First hole band in a continuum model of twisted bilayer MoTe₂ at 2.5°, with a 10 meV bias

Take a moiré period of 8.1 nm and a mass of 0.6 mₑ, rounded so that a wave p = (h, j), in reciprocal vectors 60° apart, costs 51|p|² = 51(h² + hj + j²) meV. Summing over g = (1, 0), (−1, 1), (0, −1), and with illustrative couplings, one valley's holes see −42 Σ cos(g·r + 128°) + 5 in layer 1 and −42 Σ cos(g·r − 128°) − 5 in layer 2. Tunnelling out of layer 2 multiplies by −13 Σ exp(iq·r), over q = (−1/3, −1/3), (2/3, −1/3), (−1/3, 2/3). Bloch vector k has p = k + G + K in layer 1 and k + G − K in layer 2, with K = (1/3, 1/3). G is any reciprocal vector. With bands E₁(k) ≤ E₂(k) ≤ …, bound the first one's width W and the gap Δ = min E₂ − max E₁, and test whether the band is topological.

Bounds not marked as approximate are rounded outwards (lower ones down, upper ones up), scaled squared distances up and margins down. Percentages and bounds on W and Δ come from the printed numbers.

The potential is at least −129.8 and the tunnelling at most 39 in norm, so H ≥ 51|p|² − 168.8. Using that on the waves beyond a cutoff, in the Schur complement, gives a lower matrix to set against Ritz's. At Γ and ±K, combine each wave with its turns by 120°, which takes (1, 0) to (−1, 1), and by 240°, weighted by 1, ωᵐ and ω²ᵐ, with ω = exp(2πi/3). H conserves this rotation index m, and the waves with |p|² ≤ 1/3 give these small matrices:

k | m | layer: diagonal entry | size of coupling | lowest level ≤ | with more waves
Γ | 0 | 1: 17 + 5 − 42 cos 128° ≈ 47.858; 2: 17 − 5 − 42 cos 128° ≈ 37.858 | 26 | 16.382 | [−0.772, −0.771]
Γ | 1 | 1: 17 + 5 − 42 cos 248° ≈ 37.7335; 2: 17 − 5 − 42 cos 248° ≈ 27.7335 | 13 | 18.806 | [−6.440, −6.439]
Γ | 2 | 1: 17 + 5 − 42 cos 8° ≈ −19.591; 2: 17 − 5 − 42 cos 8° ≈ −29.591 | 13 | −38.519 | [−58.435, −58.434]
K | 0 | 1: 17 + 5 − 42 cos 128° ≈ 47.858; 2: −5 | 13√3 | −13.291 | [−58.699, −58.698]
K | 1 | 1: 17 + 5 − 42 cos 8° ≈ −19.591 | – | −19.591 | [−48.142, −48.141]
K | 2 | 1: 17 + 5 − 42 cos 248° ≈ 37.7335 | – | 37.734 | [0.038, 0.039]
−K | 0 | 1: 5; 2: 17 − 5 − 42 cos 128° ≈ 37.858 | 13√3 | −6.444 | [−49.050, −49.049]
−K | 1 | 2: 17 − 5 − 42 cos 8° ≈ −29.591 | – | −29.591 | [−57.944, −57.943]
−K | 2 | 2: 17 − 5 − 42 cos 248° ≈ 27.7335 | – | 27.734 | [−2.187, −2.186]

In the whole zone |k| ≤ 1/√3, and one lower matrix serves for all levels below −46 if the omitted waves lie higher:

waves | omitted waves at least | upper − lower for E₁ and E₂ at the corners
24 | 51(√(13/3) − 1/√3)² − 168.8 ≈ −53 | no bound
42 | 51(√(19/3) − 1/√3)² − 168.8 ≈ 23 | up to about 2.7
72 | 51(√(31/3) − 1/√3)² − 168.8 ≈ 186 | up to about 0.040
108 | 51(√(49/3) − 1/√3)² − 168.8 ≈ 443 | up to about 0.00029

The rotations and a mirror with complex conjugation leave 1/6 of the zone, a triangle with corners Γ = (0, 0), K′ = (2/3, −1/3) and K = (1/3, 1/3) (K′ is equivalent to −K). Cut it into cells, and let μ ≤ E₁ be the lower matrix's least eigenvalue. For any point c, μ − 51|k − c|² is concave in k, so its least value at the corners bounds the whole cell. With rounded entries, four triangles give E₁ ≥ −61.761:

corners | μ there | c | 51 × squared distance to c | least difference
Γ, (1/3, −1/6), (1/6, 1/6) | −58.435, −58.263, −58.505 | (0.16, 0.01) | 1.393, 1.563, 1.308 | −59.828
(1/6, 1/6), (1/3, −1/6), K | −58.505, −58.263, −58.699 | (0.33, 0.09) | 1.022, 3.317, 3.062 | −61.761
(1/3, −1/6), (1/2, 0), K | −58.263, −58.350, −58.699 | (0.33, 0.09) | 3.317, 1.107, 3.062 | −61.761
(1/3, −1/6), K′, (1/2, 0) | −58.263, −57.944, −58.350 | (0.49, −0.15) | 1.400, 1.655, 1.230 | −59.663

From above, freeze each cell's lowest state at its centre. Its energy is convex in k, so the corners prove E₁ ≤ −54.794:

corners | frozen state's energy there
Γ, (1/3, −1/6), (1/6, 1/6) | −57.034, −56.910, −57.053
(1/6, 1/6), (1/3, −1/6), K | −58.065, −54.897, −55.473
(1/3, −1/6), (1/2, 0), K | −54.794, −57.888, −55.571
(1/3, −1/6), K′, (1/2, 0) | −56.784, −56.411, −56.835

E₂ is bounded from below like E₁, after adding to the lower matrix a large multiple of the projector on the centre's lowest state, which has rank one. Conversely, E₁ ≤ −58.69868 at K, E₁ ≥ −57.94337 at −K and E₂ ≤ −49.04911 at −K, so Δ ≤ 8.89426 and W ≥ 0.75531. The slack is the distance to that, as a share of it. Now bisect the worst cell repeatedly, each half keeping its parent's bound if that is better. Here the corner values and distances aren't rounded.

triangles, at most | min E₁ ≥ | max E₁ ≤ | min E₂ ≥ | W ≤ | slack | time
4 | −61.672 | −54.794 | −51.456 | 6.878 | 811% | 0.4 s
16 | −59.369 | −57.230 | −49.164 | 2.139 | 183% | 1.6 s
64 | −58.712 | −57.932 | −49.050 | 0.780 | 3.3% | 6.2 s
256 | −58.69877 | −57.94316 | −49.04920 | 0.75561 | 0.040% | 17 s

So 0.75531 ≤ W ≤ 0.75561 and 8.89396 ≤ Δ ≤ 8.89426 meV. The band is isolated, with Δ/W ≥ 11, and has m = 2, 0 and 1 at Γ, K and −K. Up to sign, their sum is the Chern number modulo 3, so that is a multiple of 3, perhaps zero.

As the bias (half of which is added to layer 1, and half taken from the last layer) varies from its 10 meV, these are the lowest state's m and the least margin by which it lies below the next:

bias | Γ | K | −K
0 | 2, by 5.0 | 0, by 0.81 | 0, by 0.81
5 | 2, by 7.0 | 0, by 5.6 | 1, by 4.0
15 | 2, by 15 | 0, by 15 | 1, by 13
40 | 2, by 39 | 0, by 39 | 1, by 37
80 | 2, by 59 | 0, by 65 | 1, by 58

So bands 1 and 2 touch at −K between 0 and 5.